Delsarte–Yudin bounds for 68 particles on the sphere S³ with the harmonic contact repulsion max(0, 1 − r/1.1)²

N = 68 classical particles lie on the unit sphere in ℝ⁴, and r is the chord between two. The energy E sums max(0, 1 − r/1.1)² over all 2278 pairs, and E₀ is its minimum. Particles may coincide.

Bounds are rounded outwards (lower ones down, upper ones up). Gaps and the slack on the trial come from the printed bounds.

Write max(0, 1 − r/1.1)² as f(t), with t = x·y = 1 − r²/2. The zonal polynomials of S³ are P₁ = t, P₂ = (4t² − 1)/3, P₃ = 2t³ − t, P₄ = (16t⁴ − 12t² + 1)/5, P₅ = (16t⁵ − 16t³ + 3t)/3, … By the addition theorem, each structure factor S_k = 1 + (1/34) Σ_pairs P_k(t) is a sum of squares. For h = Σ c_k P_k,
E = 2312 c₀ − 34 h(1) + Σ_pairs (f − h) + 34 Σ_(k≥1) c_k S_k,
so E₀ ≥ 2312 c₀ − 34 h(1) if h ≤ f and c₁, c₂, … ≥ 0. Numerically f = 0.0270 + 0.0897 P₁ + 0.147 P₂ + 0.164 P₃ + 0.137 P₄ + 0.0869 P₅ + 0.0446 P₆ + 0.0257 P₇ + 0.0251 P₈ + … No coefficient with 1 ≤ k ≤ 20 is below −10⁻⁵.

Linear programs find h, and interval arithmetic proves h ≤ f. The dual optimum (uncertified) gives a particle w partners at each contact point t, and its first negative S_k shows the least degree worth trying next. Up to degree 2 nothing beats h = 0 noticeably.
degree | t (w) with w ≥ 0.01 | f(t) | lower bound | next S_k ≤ −0.002 (k ≤ 20) | seconds
3 | −0.512 (32.9), 0.465 (34.1) | 0, 0.004 | 4.0 | S₄ = −12 | 0.1
4 | −1 (4.6), −0.296 (36.6), 0.563 (25.7) | 0, 0, 0.023 | 19.6 | S₅ = −12 | 0.08
5 | −0.722 (15.8), −0.051 (32.2), 0.574 (9.5), 0.691 (9.5) | 0, 0, 0.026, 0.081 | 34.82 | S₆ = −6.4 | 0.06
7 | −1 (1.3), −0.661 (15.4), −0.096 (26.7), 0.485 (18.6), 0.814 (5) | 0, 0, 0, 0.006, 0.198 | 37.42 | S₉ = −6.3 | 0.07
9 | −0.878 (4.8), −0.551 (15.3), −0.045 (24.3), 0.489 (17.1), 0.801 (5.5) | 0, 0, 0, 0.007, 0.182 | 37.70 | S₁₀ = −4.1 | 0.08
12 | −1 (0.2), −0.801 (8.8), −0.409 (15.2), −0.017 (19.6), 0.473 (17.3), 0.798 (5.8) | 0, 0, 0, 0, 0.004, 0.178 | 37.950 | S₁₄ = −2.1 | 0.1
20 | −1 (0.15), …, 0.095 (8.2), 0.477 (16), 0.63 (0.82), 0.801 (5.5) | 0, …, 0, 0.005, 0.048, 0.182 | 38.150 | – | 0.1

The best of 300 descents has, numerically, 68 inequivalent sites, with t from −0.996 to 0.867. Its S_k start 6.6×10⁻⁵, 0.00085, 0.00080, 0.0017, 0.0051, 0.041, 1.5, 1.7. Its verified energy gives 38.150 ≤ E₀ ≤ 38.883. Random positions average 61.47, so the correlation energy (the amount that the upper bound saves) is 22.59. Relative to the correlation energy, the gap is 154% at degree 3, 85% at 4, 18% at 5, 6.5% at 7, 5.2% at 9, 4.1% at 12 and 3.2% at 20.

A short certificate is exactly
h = 0.025079 + 0.08453 P₁ + 0.13837 P₂ + 0.15143 P₃ + 0.11668 P₄ + 0.06116 P₅ + 0.01651 P₆ + 0.00267 P₉,
with h ≤ f proved on 31 subintervals. It has h(1) = 0.596429 against f(1) = 1, so E₀ ≥ 37.70. Its slack on the trial is 1.18. From unrounded values, the S_k supply 7.3% of that, including S₉ (3.2%). The table shares out the rest, assigning the trial's pairs to the nearest local minimum of f − h.
t | P₁, P₂, P₃, P₄, P₅, P₆, P₉ | f | h | pairs | share of slack
−0.878 | −0.878, 0.695, −0.476, 0.252, −0.051, −0.103, 0.201 | 0 | −0.000002 | 222 | 5.7%
−0.551 | −0.551, 0.071, 0.216, −0.234, 0.07, 0.101, 0.052 | 0 | −0.000002 | 502 | 7.1%
−0.045 | −0.045, −0.331, 0.045, 0.195, −0.045, −0.136, −0.044 | 0 | −0.000001 | 806 | 30.3%
0.489 | 0.489, −0.015, −0.255, −0.191, 0.014, 0.149, −0.106 | 0.006555 | 0.006551 | 529 | 36.5%
0.801 | 0.801, 0.522, 0.227, −0.023, −0.181, −0.233, 0.023 | 0.181885 | 0.181879 | 219 | 13.1%

The same h gives E₀ ≥ 0.0125395N² − 0.2982145N for every N.
N | lower | upper
66 | 34.93 | 36.04
67 | 36.30 | 37.47
68 | 37.70 | 38.883
69 | 39.12 | 40.36
70 | 40.56 | 41.84